Testing eleven moments of five fermion modes

The c are fermion operators, and n = c†c. Does any state have these means?
  (a) ⟨n₁⟩ = 0.24, ⟨n₂⟩ = 0.44, ⟨n₅⟩ = 0.36, ⟨n₁n₅⟩ = 0.12, ⟨n₂n₃⟩ = 0.32, ⟨n₄n₅⟩ = 0, ⟨c†₁c₅⟩ = 0.2, ⟨c†₂c₃⟩ = 0.06, ⟨c†₄c₅⟩ = −0.02, ⟨c†₁c†₃c₅c₂⟩ = 0.12, ⟨c†₂c†₄c₅c₃⟩ = −0.16
  (b) ⟨n₁⟩ = 0.74, ⟨n₂⟩ = 0.08, ⟨n₅⟩ = 0.66, ⟨n₁n₅⟩ = 0.32, ⟨n₂n₃⟩ = 0.02, ⟨n₄n₅⟩ = 0, ⟨c†₁c₅⟩ = 0.04, ⟨c†₂c₃⟩ = −0.1, ⟨c†₄c₅⟩ = 0.42, ⟨c†₁c†₃c₅c₂⟩ = −0.12, ⟨c†₂c†₄c₅c₃⟩ = 0.12
  (c) ⟨n₁⟩ = 0.6, ⟨n₂⟩ = 0.4, ⟨n₅⟩ = 0.52, ⟨n₁n₅⟩ = 0.36, ⟨n₂n₃⟩ = 0.16, ⟨n₄n₅⟩ = 0, ⟨c†₁c₅⟩ = −0.08, ⟨c†₂c₃⟩ = −0.12, ⟨c†₄c₅⟩ = −0.04, ⟨c†₁c†₃c₅c₂⟩ = −0.16, ⟨c†₂c†₄c₅c₃⟩ = 0
  (d) ⟨n₁⟩ = 0.48, ⟨n₂⟩ = 0.72, ⟨n₅⟩ = 0.44, ⟨n₁n₅⟩ = 0.18, ⟨n₂n₃⟩ = 0.16, ⟨n₄n₅⟩ = 0.3, ⟨c†₁c₅⟩ = 0.42, ⟨c†₂c₃⟩ = −0.06, ⟨c†₄c₅⟩ = −0.28, ⟨c†₁c†₃c₅c₂⟩ = 0, ⟨c†₂c†₄c₅c₃⟩ = 0.12

(a) For A = x₁ + x₂·c†₃c₂ + x₃·c†₄c₅ + x₄·c†₅c₁ with real x, every state has ⟨A†A⟩ = xᵀMx ≥ 0 (the G condition). Here Mᵢⱼ is the real part of ⟨Oᵢ†Oⱼ⟩, for the operators O in A. The given means are real, so the adjoint of each operator has the same mean:
  M₁₁ = 1; M₁₂ = ⟨c†₂c₃⟩; M₁₃ = ⟨c†₄c₅⟩; M₁₄ = ⟨c†₁c₅⟩
  M₂₂ = ⟨n₂⟩ − ⟨n₂n₃⟩; M₂₃ = ⟨c†₂c†₄c₅c₃⟩; M₂₄ = −⟨c†₁c†₃c₅c₂⟩
  M₃₃ = ⟨n₅⟩ − ⟨n₄n₅⟩; M₃₄ = 0
  M₄₄ = ⟨n₁⟩ − ⟨n₁n₅⟩
With the given numbers, M = [[1, 0.06, −0.02, 0.2], [0.06, 0.12, −0.16, −0.12], [−0.02, −0.16, 0.36, 0], [0.2, −0.12, 0, 0.12]]. No principal 2 × 2 minor is negative. Completing squares,
  50xᵀMx = (2/3)(5x₁ − 3x₂ + 3x₄)² + (1/18)(−x₁ − 8x₂ + 18x₃)² + (1/10782)(599x₁ + 226x₂)² − (14902/1797)x₂².

The squared forms are independent, so a negative coefficient makes xᵀMx negative for some x, and no state has these means. For example, A = 2c†₃c₂ + c†₄c₅ + c†₅c₁ demands ⟨n₁⟩ + 4⟨n₂⟩ + ⟨n₅⟩ − ⟨n₁n₅⟩ − 4⟨n₂n₃⟩ − ⟨n₄n₅⟩ − 4⟨c†₁c†₃c₅c₂⟩ + 4⟨c†₂c†₄c₅c₃⟩ ≥ 0, but 0.24 + 4·0.44 + 0.36 − 0.12 − 4·0.32 − 4·0.12 + 4·(−0.16) = −0.16.

(b) With the given numbers, M = [[1, −0.1, 0.42, 0.04], [−0.1, 0.06, 0.12, 0.12], [0.42, 0.12, 0.66, 0], [0.04, 0.12, 0, 0.42]]. Completing squares,
  50xᵀMx = (3/11)(7x₁ + 2x₂ + 11x₃)² + (1/231)(−97x₁ + 21x₂ + 66x₄)² + (1/105)(208x₁ + 15x₄)² − (6242/15)x₁².

No state has these means: A = 1 + 3c†₃c₂ − c†₄c₅ − c†₅c₁ demands 1 + ⟨n₁⟩ + 9⟨n₂⟩ + ⟨n₅⟩ − 2⟨c†₁c₅⟩ + 6⟨c†₂c₃⟩ − 2⟨c†₄c₅⟩ − ⟨n₁n₅⟩ − 9⟨n₂n₃⟩ − ⟨n₄n₅⟩ + 6⟨c†₁c†₃c₅c₂⟩ − 6⟨c†₂c†₄c₅c₃⟩ ≥ 0, but 1 + 0.74 + 9·0.08 + 0.66 − 2·0.04 + 6·(−0.1) − 2·0.42 − 0.32 − 9·0.02 + 6·(−0.12) − 6·0.12 = −0.34.

(c) With the given numbers, M = [[1, −0.12, −0.04, −0.08], [−0.12, 0.24, 0, 0.16], [−0.04, 0, 0.52, 0], [−0.08, 0.16, 0, 0.24]]. Completing squares,
  25xᵀMx = (1/13)(−x₁ + 13x₃)² + (2/3)(−x₁ + 2x₂ + 3x₄)² + (5/6)(−x₁ + 2x₂)² + (609/26)x₁².

No square has a negative coefficient, which proves nothing by itself. But the means are those of |11000⟩ − 2|10100⟩ − |10010⟩ + 3|10001⟩ − 2|01100⟩ + |01010⟩ + 2|01001⟩ − |00110⟩ (created in the order of the modes), of squared norm 25.

(d) With the given numbers, M = [[1, −0.06, −0.28, 0.42], [−0.06, 0.56, 0.12, 0], [−0.28, 0.12, 0.14, 0], [0.42, 0, 0, 0.3]]. Completing squares,
  50xᵀMx = (3/5)(7x₁ + 5x₄)² + (1/7)(−14x₁ + 6x₂ + 7x₃)² + (1/1120)(63x₁ + 160x₂)² − (1751/160)x₁².

No state has these means: A = 1 + 2c†₄c₅ − c†₅c₁ demands 1 + ⟨n₁⟩ + 4⟨n₅⟩ − 2⟨c†₁c₅⟩ + 4⟨c†₄c₅⟩ − ⟨n₁n₅⟩ − 4⟨n₄n₅⟩ ≥ 0, but 1 + 0.48 + 4·0.44 − 2·0.42 + 4·(−0.28) − 0.18 − 4·0.3 = −0.1.